Ising network of seven spins with a mode that stretches three bonds

With Pauli matrices X, Y, Z, and no cut-off on the quanta, whose energy is the unit,
H = h + a†a + gV(a + a†), g = 0.3,
h = 0.25(X₁ + X₂ + X₃ + X₄ + X₅ + X₆ + X₇) − 0.5(Z₁Z₂ + Z₂Z₃ + Z₂Z₇ + Z₃Z₄ + Z₃Z₅ + Z₃Z₆ + Z₄Z₅ + Z₄Z₆),
V = Z₁Z₂ + Z₃Z₆ + Z₄Z₅.
Enclose the lowest energy E.

Bounds are rounded outwards (lower ones down, upper ones up). Gaps come from the printed numbers.

h has the lowest level −4.2417. With |A|² = A†A, dropping |a + gV|² leaves h − 0.09V² ≥ −5.0004, where
V² = 3 + 2(Z₁Z₂Z₃Z₆ + Z₁Z₂Z₄Z₅ + Z₃Z₄Z₅Z₆).
The bound ignores the commutators
C = [h, V] = −0.5i(Y₁Z₂ + Z₁Y₂ + Y₃Z₆ + Z₃Y₆ + Y₄Z₅ + Z₄Y₅),
D = [V, C] = −X₁ − X₂ − X₃ − X₄ − X₅ − X₆,
C†C = 1.5 + 0.5(X₁X₂ + X₃X₆ + X₄X₅) + 0.5(Y₁Z₂Y₃Z₆ + Y₁Z₂Z₃Y₆ + Z₁Y₂Y₃Z₆ + Z₁Y₂Z₃Y₆ + Y₁Z₂Y₄Z₅ + Y₁Z₂Z₄Y₅ + Z₁Y₂Y₄Z₅ + Z₁Y₂Z₄Y₅ + Y₃Y₄Z₅Z₆ + Y₃Z₄Y₅Z₆ + Z₃Y₄Z₅Y₆ + Z₃Z₄Y₅Y₆).

Eigenstates have ⟨[H, Va]⟩ = ⟨(C − V)a − gV²⟩ = 0. Adding cg times this and its adjoint turns the square into |a + g(1 − c)V − gcC|², and leaves h − g²[(1 + c²)V² − c(1 − c)D + c²C†C]. Its lowest level, a lower bound on E for any c, is at least −4.9989 at c = 0.02, −4.9985 at 0.03, −4.9982 at 0.05, −5.0011 at 0.1 and −5.0091 at 0.15 (near the best of eleven values tried, 40 ms in all). For c = 0.05 the operator is
h − 0.090225V² + 0.004275D − 0.000225C†C = −0.2710125 + 0.245725(X₁ + X₂ + X₃ + X₄ + X₅ + X₆) + 0.25X₇ − 0.0001125(X₁X₂ + X₃X₆ + X₄X₅) − 0.5(Z₁Z₂ + Z₂Z₃ + Z₂Z₇ + Z₃Z₄ + Z₃Z₅ + Z₃Z₆ + Z₄Z₅ + Z₄Z₆) − 0.0001125(Y₁Z₂Y₃Z₆ + Y₁Z₂Z₃Y₆ + Z₁Y₂Y₃Z₆ + Z₁Y₂Z₃Y₆ + Y₁Z₂Y₄Z₅ + Y₁Z₂Z₄Y₅ + Z₁Y₂Y₄Z₅ + Z₁Y₂Z₄Y₅ + Y₃Y₄Z₅Z₆ + Y₃Z₄Y₅Z₆ + Z₃Y₄Z₅Y₆ + Z₃Z₄Y₅Y₆) − 0.18045(Z₁Z₂Z₃Z₆ + Z₁Z₂Z₄Z₅ + Z₃Z₄Z₅Z₆).

The adiabatic bound works with the coordinate q = (a + a†)/2 instead. The zero-point energy of an oscillator of frequency κ gives a†a ≥ (1 − κ²)q² − (1 − κ)/2, and what is left can be minimized at each q. The lowest level of h + 0.6qV is concave in q, so it lies above its chords, and its slope is at most 1.8 in size. At q = −1.2, −1, …, 1.2 it is at least −6.322, −5.97, −5.619, −5.27, −4.923, −4.58, −4.242, −3.912, −3.596, −3.306, −3.062, −2.887, −2.808. With κ = 0.3 the worst piece is −4.215 + 1.755q + 0.91q² − 0.35, at q ≈ −0.964, so E ≥ −5.412. A finer and wider grid gives −5.4107 at κ = 0.3, and a coherent state at q = −0.9 gives E ≤ −4.983.

Ritz gives −4.731 with 1 quantum, −4.907 with 2, −4.9840 with 4 and −4.9883828 with 8. From below, E ≥ x if every 128×128 pivot Fₙ = h + n − x − (n + 1)g²VFₙ₊₁⁻¹V is positive, where a completed square shows Fₙ ≥ n/2 for large n. With that and Ritz at 17 quanta, E is in [−4.9883841, −4.9883840] (0.2 s). Relative to the shift from h's level (≈ 0.747) the gaps are 1.6% (square), 1.3% (commutator) and 57% (adiabatic).

uncertified means | h | V² | D | C†C
lowest level at c = 0 | −4.23 | 8.60 | 1.06 | 1.56
at c = 0.05 | −4.23 | 8.61 | 1.04 | 1.55
Ritz state, with ⟨a†a⟩ ≈ 0.77 | −4.22 | 8.66 | 0.97 | 1.56

As g varies, with the lower bounds on the left:
g | square | commutator (c) | adiabatic (κ) | E | coherent state
0.075 | −4.288 | −4.288 (0.05) | −4.466 (0.8) | [−4.287, −4.286] | −4.285
0.15 | −4.428 | −4.427 (0.05) | −4.724 (0.6) | [−4.423, −4.422] | −4.420
0.225 | −4.665 | −4.663 (0.05) | −5.033 (0.4) | [−4.656, −4.655] | −4.651
0.3 | −5.001 | −4.999 (0.05) | −5.411 (0.3) | [−4.989, −4.988] | −4.983
0.45 | −5.980 | −5.977 (0.03) | −6.428 (0.15) | [−5.965, −5.964] | −5.961
0.6 | −7.373 | −7.370 (0.03) | −7.839 (0.1) | [−7.358, −7.357] | −7.355